Classical Heisenberg spins on the chain, with J₁, J₂, J₃ and J₆

The infinite chain has a site at every integer x, and R is the distance between two sites. Each site has a classical unit vector S in three dimensions, and H = Σ J Sᵢ·Sⱼ, counting each pair once, with couplings labelled by symmetry class.

class | R² | example | pairs per site
1 | 1 | 0 to 1 | 1
2 | 4 | 0 to 2 | 1
3 | 9 | 0 to 3 | 1
6 | 36 | −4 to 2 | 1

Bound the ground-state energy per site, E₀, for (J₁, J₂, J₃, J₆) = (−12, 1, 1, −1), (3, 1, 1, −1), (12, −3, 3, 1) and (12, 5, 1, 1).

Decimal bounds are rounded outwards (lower ones down, upper ones up). Gaps come from the printed bounds.

The Luttinger–Tisza method relaxes |S| = 1 on every site to ⟨|S|²⟩ = 1 on average. The energy is then a quadratic form in Fourier modes, so E₀ ≥ min λ(k), where λ is Λ = ½ Σ J e^(ik·r), summed over the separations r. Here k·r = ux.
Λ = J₁ cos u + J₂ cos 2u + J₃ cos 3u + J₆ cos 6u

Symmetric points of the zone give:
k₁ = 0°: J₁ + J₂ + J₃ + J₆
k₂ = 180°: J₂ + J₆ − J₁ − J₃

For (−12, 1, 1, −1), in terms of each class's mean C = ⟨Sᵢ·Sⱼ⟩, the energy per site is E = −12C₁ + C₂ + C₃ − C₆ ≥ −15. A squared sum of the spins a, b, c, … of a cluster is never negative, and averaging it over the cluster's symmetry images constrains these means. Brackets give the classes of its pairs. Elaborate squares can do better than simple ones, but are listed only where they match the best bound from λ.
On the straight row a at 0, b at 1, c at 2 [ab, bc in class 1; ac in 2], ⟨|2b − a − c|²⟩ = 6 − 8C₁ + 2C₂, so L₁ = 3 − 4C₁ + C₂ ≥ 0.
On the straight row a at −2, b at 0, c at 1, d at 2, e at 4 [bc, cd in 1; ab, bd, de in 2; ac, ce in 3; ad, be in a further class 4, with R² = 16; ae in 6], ⟨|2a − 2b + 2c − d − e|²⟩ = 14 − 12C₁ − 2C₂ + 4C₃ − 4C₆, so L₂ = 7 − 6C₁ − C₂ + 2C₃ − 2C₆ ≥ 0. So E + 11 = (3/2)L₁ + (1/2)L₂ + 3(1 − C₁) ≥ 0.
In floating point, λ = −11, 11 at the symmetric points. The least found is −11, at k₁.
Collinear spins at azimuth k·r on the site at r, with k = 0°, all at polar angle 90° (as whenever none is given), have C = (1, 1, 1, 1) and E = −11. So E₀ = −11. Relative to the size of the upper bound, the gaps were 36% (bonds) and 0 (squares).

For (3, 1, 1, −1), E = 3C₁ + C₂ + C₃ − C₆ ≥ −6.
On the straight row 0, 1, 3 [ab in 1; bc in 2; ac in 3], ⟨|2a + b + c|²⟩ = 6 + 4C₁ + 2C₂ + 4C₃, so L₃ = 3 + 2C₁ + C₂ + 2C₃ ≥ 0.
On the sites of L₁, ⟨|a + 2b + c|²⟩ = 6 + 8C₁ + 2C₂, so L₄ = 3 + 4C₁ + C₂ ≥ 0. So E + 4 = (1/2)L₃ + (1/2)L₄ + (1 − C₆) ≥ 0.
Here λ = 4, −4 at the symmetric points. The least found is −4, at k₂.
Collinear spins with k = 180° have C = (−1, 1, −1, 1) and E = −4. So E₀ = −4. The gaps were 50% (bonds) and 0 (squares). The lower bound used only ⟨|S|²⟩ = 1, so it holds for every mode. The uniform mode has eigenvalue 4, so at magnetization M, E ≥ −4 + 8M², and a field h ≥ 16, which adds −hM, saturates the spins.

For (12, −3, 3, 1), E = 12C₁ − 3C₂ + 3C₃ + C₆ ≥ −19.
On the straight row −3, 0, 3 [ab, bc in 3; ac in 6], ⟨|a + 2b + c|²⟩ = 6 + 8C₃ + 2C₆, so L₅ = 3 + 4C₃ + C₆ ≥ 0.
On the sites of L₃, ⟨|a + 2b − c|²⟩ = 6 + 4C₁ − 4C₂ − 2C₃, so L₆ = 3 + 2C₁ − 2C₂ − C₃ ≥ 0. So E + 17 = L₅ + L₆ + 10(1 + C₁) + (1 − C₂) ≥ 0.
Here λ = 13, −17 at the symmetric points. The least found is −17, at k₂.
Collinear spins with k = 180° have C = (−1, 1, −1, 1) and E = −17. So E₀ = −17. The gaps were 12% (bonds) and 0 (squares).

For (12, 5, 1, 1), E = 12C₁ + 5C₂ + C₃ + C₆ ≥ −19.
On the sites of L₅, L₇ = ⟨|a − b + c|²⟩ = 3 − 4C₃ + 2C₆ ≥ 0.
On the straight row a at −1, b at 0, c at 1, d at 2 [ab, bc, cd in 1; ac, bd in 2; ad in 3], ⟨|a + b + c + d|²⟩ = 4 + 6C₁ + 4C₂ + 2C₃, so L₈ = 2 + 3C₁ + 2C₂ + C₃ ≥ 0. So E + 39/4 = (9/5)L₄ + (3/20)L₇ + (8/5)L₈ + (7/10)(1 + C₆) ≥ 0.
Here λ = 19, −7 at the symmetric points. Along k = q, with t = cos q, λ = 32t⁶ − 48t⁴ + 4t³ + 28t² + 9t − 6, which is least at t = −0.8707. The least found is −8.8939, at k = 150.5°. A grid of N steps along each reciprocal period misses at most B(2π/N)²/8, where B sums bounds on Λ's second derivatives in those phases. With B = 77, the grids N = 8, 64, 8192 (refined only where needed, in interval arithmetic) have the least λ = −7.7782, −8.8840, −8.89389, and so prove E₀ ≥ −13.8, −8.977, −8.8939.
Coplanar spins with k = 150.5° have C = (−0.870356, 0.515038, −0.026177, −0.998630) and E ≤ −8.8938. So −8.8939 ≤ E₀ ≤ −8.8938. The gaps were 114% (bonds), 9.6% (squares) and 0.0011% (Luttinger–Tisza, all from the grid and rounding).